Bounds on the magnetization of the Hubbard model on a branched chain with five sites per cell at n = 1

Spin-½ electrons move on an infinite one-dimensional lattice with sites A, B, C, D and E in each cell. Each cell's bonds, with the far end's cell offset in brackets, are of three types:
  α: A–D, D–A(1)
  β: A–E
  γ: B–E, C–E
Coordination numbers are 3 for A and E, 1 for B and C, and 2 for D.

  H = −Σ_bonds t T_ij + Σ_sites (U/2) q_i²,

with T_ij = Σ_σ (c†_iσ c_jσ + h.c.) and q_i = n_i − 1. Here t = 1 and U = 2. There is n = 1 electron per site. Let m be twice the total Sᶻ per site, and e(m) the lowest energy per site at that m. How large can m be in a ground state, with and without a field term −b m?

Bounds are rounded outwards (lower ones down, upper ones up), and the lines' intercepts down; a tiny safety margin can shift even round values. Percentages come from the printed numbers, and the percentage of saturation is rounded up.

Lower bounds come from Anderson's argument. In a symmetry-averaged state equivalent terms have equal means, so one cell of H − 2bSᶻ has the same mean as any cluster operator h with the same total coefficient for each type of term. That mean is at least the lowest level of h over all particle numbers. The equivalent sites are B ~ C. The coefficients are optimized on the sites A0 B0 D0 E0, and then on A0 D0 A1 B1 C1 D1 E1 A2, there with T_ij and S_i·S_j allowed on further pairs (S_i the spin at i), in 8 s a point. Sites are named by position, so B1 is site B of cell 1. Upper bounds are from matrix-product states of bond dimension up to 56. The gap between the two is given relative to the energy 0.7737 that the lowest trial state gains over uncorrelated sites, filled at random so as to minimize just the on-site terms. These have energy 0.

At m = 1/5, with sites numbered from 1 as listed, the coefficients on four sites, at b = 0.9, round to
  h = −2 T_13 − T_14 − 2 T_24 + q_1² + 2 q_2² + q_3² + q_4² − 1.8 Sᶻ_1 − 3.6 Sᶻ_2 − 1.8 Sᶻ_3 − 1.8 Sᶻ_4.
With 0, 1, 2, … electrons the lowest levels are about 5.00, −0.21, −4.10, −5.82, −6.319, −5.82, −4.10, −0.21, 5.00. The proved minimum gives e ≥ [−6.3192 + 0.9]/5 ≥ −1.0839. A separate certificate, not shown, has less rounded coefficients, and its own minimum over all particle numbers gives −1.0834.

At m = 13/15, the coefficients on four sites, at b = 1.79, round to
  h = −2 T_13 − T_14 − 2 T_24 + q_1² + 2 q_2² + q_3² + q_4² − 3.58 Sᶻ_1 − 7.16 Sᶻ_2 − 3.58 Sᶻ_3 − 3.58 Sᶻ_4.
The levels are about 5.00, −1.70, −6.56, −8.50, −8.950, −8.50, −6.56, −1.70, 5.00. The proved minimum gives e ≥ [−8.9501 + 1.79 × 13/3]/5 ≥ −0.2387. A separate certificate with less rounded coefficients gives −0.2382.

The table's other lower bounds, including all those on 8 sites, come from separate certificates that are not shown. Unless stated otherwise, what follows uses the better lower bound in each row. Full polarization is m = 1. Each certificate holds at every m, as a line of slope b below e(m).
m | lower bound, 4 sites | lower bound, 8 sites | upper bound | gap | the better bound's line
0 | −1.2248 | −0.8047 | −0.7711 | 4.3% | −0.8047
1/5 | −1.0834 | −0.8042 | −0.7737 | 3.9% | −0.807 + 0.014m
2/5 | −0.9024 | −0.7229 | −0.6959 | 3.5% | −1.0153 + 0.731m
3/5 | −0.7145 | −0.5554 | −0.5504 | 0.65% | −1.1128 + 0.929m
4/5 | −0.3573 | −0.3144 | −0.2949 | 2.5% | −1.4008 + 1.358m
13/15 | −0.2382 | −0.2122 | −0.2006 | 1.5% | −1.5911 + 1.591m
The fully polarized state is a single product state, with e(1) = 0 exactly.

Without a field, no line may lie above a trial energy at the ground state's m. Here the state with m = 1/5 reaches −0.7737, so m ≤ (−0.7737 + 1.0153)/0.731 ≤ 0.34. That is 34% of saturation at most. The lattice is bipartite and half filled, so Lieb's theorem gives finite periodic samples a ground state with m up to 1/5, from sublattices of 2 and 3 sites per cell. By convexity and spin reversal e(0) is the minimum, so full polarization costs at least 0.0000 + 0.7737 = 0.7737 and at most 0.0000 + 0.8047 = 0.8047 per site. To beat the state with m = 13/15, saturation needs b ≥ (0.0000 + 0.2006)/(2/15) ≥ 1.504.

In a field, m minimizes e − bm. A line a + sm and a trial value Φ of e − bm then require a + (s − b)m ≤ Φ.
  At b = 0.3 the state with m = 1/5 reaches −0.8337, so m ≥ (−0.8337 + 0.8047)/(0 − 0.3) ≥ 0.09 and m ≤ (−0.8337 + 1.0153)/(0.731 − 0.3) ≤ 0.43.
  At b = 0.6 the state with m = 2/5 reaches −0.9359, so m ≥ (−0.9359 + 0.8070)/(0.014 − 0.6) ≥ 0.21 and m ≤ (−0.9359 + 1.1128)/(0.929 − 0.6) ≤ 0.54.
  At b = 1 the state with m = 3/5 reaches −1.1504, so m ≥ (−1.1504 + 1.1128)/(0.929 − 1) ≥ 0.52 and m ≤ (−1.1504 + 1.4008)/(1.358 − 1) ≤ 0.70.
  At b = 1.3 the state with m = 4/5 reaches −1.3349, so m ≥ (−1.3349 + 1.1128)/(0.929 − 1.3) ≥ 0.59 and m ≤ (−1.3349 + 1.5911)/(1.591 − 1.3) ≤ 0.89.

Convexity also brackets the field that holds a given m between chords (lower limits under 0.01 are left out):
  m = 1/5: b ≤ (−0.6959 + 0.8042)/0.2 ≤ 0.55
  m = 2/5: b ≥ (−0.7229 + 0.7737)/0.2 ≥ 0.25 and b ≤ (−0.5504 + 0.7229)/0.2 ≤ 0.87
  m = 3/5: b ≥ (−0.5554 + 0.6959)/0.2 ≥ 0.70 and b ≤ (−0.2949 + 0.5554)/0.2 ≤ 1.31
  m = 4/5: b ≥ (−0.3144 + 0.5504)/0.2 ≥ 1.18 and b ≤ (0.0000 + 0.3144)/0.2 ≤ 1.58
  m = 13/15: b ≥ (−0.2122 + 0.5504)/(4/15) ≥ 1.26 and b ≤ (0.0000 + 0.2122)/(2/15) ≤ 1.60